Blume–Emery–Griffiths model on the checkerboard lattice, with J₁, J₂, J₂′, J₄, K₁ and D

The infinite checkerboard lattice consists of the integer points (x, y) with x + y odd, with metric R² = x² + y². Only symmetries that also keep the grid of points with x and y both even count. Each site has a spin S = 0 or ±1, and H = Σ J SᵢSⱼ + Σ K Sᵢ²Sⱼ² + Σ D Sᵢ², counting each pair once, with couplings labelled by symmetry class.

class | R² | example | pairs per site
1 | 2 | (1,0) to (0,1) | 2
2 | 4 | (−1,0) to (1,0) | 1
2′ | 4 | (0,1) to (2,1) | 1
4 | 10 | (3,0) to (0,1) | 4

Bound the ground-state energy per site, E₀, for (J₁, J₂, J₂′, J₄, K₁, D) = (4, 1, −1, −2, −2, 1), (−5, 3, 1, 1, 1, −2) and (3, −1, 2, −1, 1, 4).

With spatial averages Q = ⟨S²⟩, C = ⟨SᵢSⱼ⟩ and X = ⟨Sᵢ²Sⱼ²⟩, the energy per site is E = 2J₁C₁ + J₂C₂ + J₂′C₂′ + 4J₄C₄ + 2K₁X₁ + DQ. An inequality that holds in every state of a small cluster can be averaged over all the cluster's symmetry images. That makes it a linear constraint on these moments in any configuration, periodic or not. Below, a, b, c, … are the values on a cluster's sites, in order, and brackets give the classes of their pairs. Each step adds a constraint that the last optimum violates, and minimizes E again. The steps were picked from a wider search, with the final certificate known.

For (4, 1, −1, −2, −2, 1), E = Q + 8C₁ + C₂ − C₂′ − 8C₄ − 4X₁. Term by term, E ≥ −22 at the moments (Q, C₁, C₂, C₂′, C₄, X₁) = (0, −1, −1, 1, 1, 1).
On the pair a (3,0), b (0,1) [in class 4], the integer N = a−b has ⟨N⟩ = 0 and ⟨N²⟩ = 2Q − 2C₄, so N(N−1) ≥ 0 gives L₁ = Q − C₄ ≥ 0. It was −1 at the last optimum; now linear programming gives E ≥ −21 at (1, −1, −1, 1, 1, 1).
On the triangle a (0,−1), b (3,0), c (0,1) [ac in class 2; ab, bc in 4], (a−2b+c)(a−2b+c−1) ≥ 0 gives L₂ = 3Q + C₂ − 4C₄ ≥ 0. It was −2; now E ≥ −19 at (1, −1, 1, 1, 1, 1).
On (1,0), (−2,1), (0,1) [ac in 1; bc in 2′; ab in 4], (2a−3b+c)(2a−3b+c−1) ≥ 0 gives L₃ = 7Q + 2C₁ − 3C₂′ − 6C₄ ≥ 0. It was −4; now E ≥ −53/3 at (1, −1, 1, −1/3, 1, 1).
On (1,0), (3,0), (0,1) [ac in 1; ab in 2; bc in 4], (a−3b+2c)(a−3b+2c−1) ≥ 0 gives L₄ = 7Q + 2C₁ − 3C₂ − 6C₄ ≥ 0. It was −4; now E ≥ −155/9 at (1, −1, 1/9, 1/9, 7/9, 1).
On (1,0), (0,1), (2,1) [ab, ac in 1; bc in 2′], 2a² + b² + c² + 2ab + 2ac + 2bc − a²b² − a²c² ≥ 0 in all 3³ states, so L₅ = 2Q + 2C₁ + C₂′ − X₁ ≥ 0. It was −8/9; now E ≥ −63/4 at (1, −7/8, −1, 3/4, 1/2, 1).
On the sites of L₃, a² + c² − ab + ac − bc − a²c² ≥ 0 in all 3³ states, so L₆ = 2Q + C₁ − C₂′ − C₄ − X₁ ≥ 0. It was −9/8; now E ≥ −41/3 at (1, −1, 1/9, 1/9, 7/9, 1/9).
On (1,0), (0,1) [in class 1], −a² − b² + a²b² ≥ −1 in all 3² states, so L₇ = 1 − 2Q + X₁ ≥ 0. It was −8/9; now E ≥ −159/13 at (1, −5/13, 5/13, −3/13, 11/13, 1).
On the sites of L₂, −ab + ac − bc ≥ −1 in all 3³ states, so L₈ = 1 + C₂ − 2C₄ ≥ 0. It was −4/13; now E ≥ −199/17 at (1, −7/17, 9/17, −3/17, 13/17, 1).
On (1,0), (−2,1), (1,2) [ac in 2′; ab, bc in 4], −ab + ac − bc ≥ −1 in all 3³ states, so L₉ = 1 + C₂′ − 2C₄ ≥ 0. It was −12/17; now E ≥ −11 at (1, −1/2, 0, 0, 1/2, 1).
The certificate is E + 11 = 2L₅ + 4L₆ + 2L₇ + L₈ + L₉ + 7(1 − Q), in which no term is negative. From above, a search of periodic cells suggests S = −1 where 3x + y ≡ 1, 3 mod 8; otherwise S = +1 (8-site cell). Per cell SᵢSⱼ sums to −8 over 16, 0 over 8, 0 over 8 and 16 over 32 pairs, which matches the optimum, so E₀ = −11.
Relative to the ordering energy (a uniformly random configuration’s energy minus this one’s), −10/9 + 11 = 89/9, the gap went 111%, 101%, 81%, 67%, 63%, 48%, 27%, 12%, 7.1%, 0, and dropping one constraint reopens it to 27% (L₅), 40% (L₆), 16% (L₇), 10% (L₈) or 7.1% (L₉). For general couplings the multipliers are (3J₁ + J₂ + J₂′ + 2J₄)/4 on L₅, (J₁ − J₂ − J₂′ − 2J₄)/2 on L₆, (5J₁ − J₂ − J₂′ − 2J₄ + 8K₁)/4 on L₇, J₂ on L₈, (J₂′ − J₁ − 3J₂ − 6J₄)/4 on L₉ and −4K₁ − D on (1 − Q). Varying D alone, the proof holds for D ≤ 8.

For (−5, 3, 1, 1, 1, −2), E = −2Q − 10C₁ + 3C₂ + C₂′ + 4C₄ + 2X₁. With L₁ to L₉, E ≥ −19 at (1/2, 1, −1, −1, −1, 0).
On the sites of L₇, −ab + a²b² ≥ 0 in all 3² states, so L₁₀ = −C₁ + X₁ ≥ 0. It was −1; now E ≥ −18 at (1, 1, −1, −1, −1, 1).
On (−1,0), (1,0), (0,1) [ac, bc in 1; ab in 2], (2c−a−b)(2c−a−b−1) ≥ 0 gives L₁₁ = 3Q − 4C₁ + C₂ ≥ 0. It was −2; now E ≥ −13 at (1, 1/2, −1, −1, −1, 1).
On the sites of L₉, ab + ac + bc ≥ −1 in all 3³ states, so L₁₂ = 1 + C₂′ + 2C₄ ≥ 0. It was −2; now E ≥ −11 at (1, 1/2, −1, 1, −1, 1).
On the sites of L₃, a² + c² + ab − ac − bc − a²c² ≥ 0 in all 3³ states, so L₁₃ = 2Q − C₁ − C₂′ + C₄ − X₁ ≥ 0. It was −3/2; now E ≥ −10 at (1, 1/2, −1, 0, −1/2, 1).
On the sites of L₁₁, a² + b² + 2c² + 2ab − 2ac − 2bc − a²c² − b²c² ≥ 0 in all 3³ states, so L₁₄ = 2Q − 2C₁ + C₂ − X₁ ≥ 0. It was −1; now E ≥ −26/3 at (1, 1, 1, −1/3, −1/3, 1).
On the sites of L₅, (b+c−2a)(b+c−2a−1) ≥ 0 gives L₁₅ = 3Q − 4C₁ + C₂′ ≥ 0. It was −4/3; now E ≥ −54/7 at (1, 5/7, 3/7, −1/7, −3/7, 1).
On the sites of L₅, 2a² + b² + c² − 2ab − 2ac + 2bc − a²b² − a²c² ≥ 0 in all 3³ states, so L₁₆ = 2Q − 2C₁ + C₂′ − X₁ ≥ 0. It was −4/7; now E ≥ −15/2 at (3/4, 1/2, 0, 0, −1/2, 1/2).
On the square a (0,−1), b (−1,0), c (1,0), d (0,1) [ab, ac, bd, cd in 1; ad, bc in 2], N = b+c−a−d has ⟨N⟩ = 0 and ⟨N²⟩ = 4Q − 8C₁ + 4C₂, so N(N−1) ≥ 0 gives L₁₇ = Q − 2C₁ + C₂ ≥ 0. It was −1/4; now E ≥ −7 at (1, 1/2, 0, 0, −1/2, 1).
The certificate is E + 7 = (19/4)L₇ + (5/4)L₁₂ + (3/2)L₁₃ + (5/4)L₁₆ + 3L₁₇ + (1 − Q). Take S = −1 where x − y ≡ 1, 3 mod 8; otherwise S = +1 (8-site cell). Per cell SᵢSⱼ sums to 8 over 16, 0 over 8, 0 over 8 and −16 over 32 pairs, which matches the optimum, so E₀ = −7.
Relative to the ordering energy, −4/9 + 7 = 59/9, the gap went 183%, 168%, 92%, 61%, 46%, 25%, 11%, 7.6%, 0, and dropping one constraint reopens it to 22% (L₇), 25% (L₁₂), 46% (L₁₃), 11% (L₁₆) or 7.6% (L₁₇). The simpler choice of S = −1 where x + y ≡ 1 mod 4; otherwise S = +1 (4-site √2×√2 cell) has moments (1, 0, −1, −1, 0, 1), so the certificate's nonzero term is L₁₃ = 2, and it lies (3/2)·2 = 3 above the lower bound.

For (3, −1, 2, −1, 1, 4), E = 4Q + 6C₁ − C₂ + 2C₂′ − 4C₄ + 2X₁. With L₁ to L₁₇, E ≥ −29/11 at (1/2, −23/44, 1/22, 1/22, 17/44, 0).
On the sites of L₇, ab + a²b² ≥ 0 in all 3² states, so L₁₈ = C₁ + X₁ ≥ 0. It was −23/44; now E ≥ −17/12 at (3/4, −1/2, 5/12, 0, 1/2, 1/2).
On the square a (1,0), b (0,1), c (2,1), d (1,2), add these lines, whose means follow the arrows:
  a² + b² + c² + d² → 4Q
  2(ab + ac + bd + cd) → 8C₁
  2(ad + bc) → 4C₂′
Over 3⁴ states the least sum is 0, so L₁₉ = Q + 2C₁ + C₂′ ≥ 0. It was −1/4; now E ≥ −41/39 at (9/13, −5/13, 11/39, 1/13, 7/13, 5/13).
On a (0,−1), b (2,−1), c (−1,0), d (1,0), e (0,1), f (2,1), g (1,2), add:
  2(b² + g²) → 4Q
  3(df + fg) + 2(de + eg) + ad + bd − (ac + ce) → 10C₁
  −2cd → −2C₂
  2(ab + dg + ef) → 6C₂′
  −2(ag + bc + cf) − 4bg → −10C₄
  a²c² + a²d² + b²d² + c²e² + d²f² + f²g² → 6X₁
Over 3⁷ states the least sum is −2, so L₂₀ = 1 + 2Q + 5C₁ − C₂ + 3C₂′ − 5C₄ + 3X₁ ≥ 0. It was −44/39; now E ≥ −57/115 at (7/23, −19/115, 11/115, 3/115, 29/115, 19/115).
On a (1,−2), b (0,−1), c (−1,0), d (1,0), e (−2,1), f (0,1), g (2,1), k (1,2), add:
  6(a² + e² + g² + k²) + 2(d² + f²) → 28Q
  6df + 4(dg + fk) + 2(ab + ce) + bc − 2(bd + cf) → 15C₁
  −2(bf + cd) → −4C₂
  8(dk + fg) − 4(ad + ef) → 8C₂′
  −2(bk + cg) − 8(af + de) − 12(ag + ek) → −44C₄
  2d²f² + b²c² → 3X₁
  2(ac + be) − 2(bg + ck) → 0, in a further class 3, with R² = 8
Over 3⁸ states the least sum is 0, so L₂₁ = 28Q + 15C₁ − 4C₂ + 8C₂′ − 44C₄ + 3X₁ ≥ 0. It was −544/115; now E ≥ −83/177 at (113/177, −73/177, 121/177, 11/59, 47/177, 73/177).
On a cluster of 7 sites, optimized weights (not listed), checked on all 3⁷ states, give L₂₂ = 16Q + 15C₁ − 6C₂ + 6C₂′ − 18C₄ + X₁ ≥ 0. It was −196/59; now E ≥ −1/42 at (2/7, 0, 5/42, −2/7, 5/42, 0).
On a (0,−1), b (−1,0), c (1,0), d (−2,1), e (2,1), f (−1,2), g (1,2), add:
  2(b² + c² + d² + e² + f² + g²) → 12Q
  2(bd + ce) − (ab + ac) → 2C₁
  −4bc → −4C₂
  4(bf + cg) → 8C₂′
  −2(af + ag) − 4(be + cd + dg + ef) → −20C₄
  a²b² + a²c² → 2X₁
  2(ad + ae) − 2(bg + cf) → 0, in class 3
Over 3⁷ states the least sum is 0, so L₂₃ = 6Q + C₁ − 2C₂ + 4C₂′ − 10C₄ + X₁ ≥ 0. It was −6/7; now E ≥ −1/96 at (1/2, −3/16, 5/96, −1/8, 23/96, 3/16).
The certificate is E + 1/96 = (221/128)L₁₈ + (5/6)L₁₉ + (1/96)L₂₀ + (11/384)L₂₁ + (9/64)L₂₂ + (1/64)L₂₃. Take S = 0 everywhere. Per cell SᵢSⱼ sums to 0 over 4, 0 over 2, 0 over 2 and 0 over 8 pairs, and the moments are (0, 0, 0, 0, 0, 0), so −1/96 ≤ E₀ ≤ 0. The gap, (1/96)·1 = 1/96, comes from L₂₀ = 1. The search did not close it.
Relative to the ordering energy, 32/9, the gap went 74%, 40%, 30%, 14%, 13%, 0.67%, 0.29%, and dropping one constraint widens it to 19% (L₁₈), 5.2% (L₁₉), 0.36% (L₂₀), 2.3% (L₂₁), 13% (L₂₂) or 0.67% (L₂₃).

The searches whose results were kept took 0.9 s.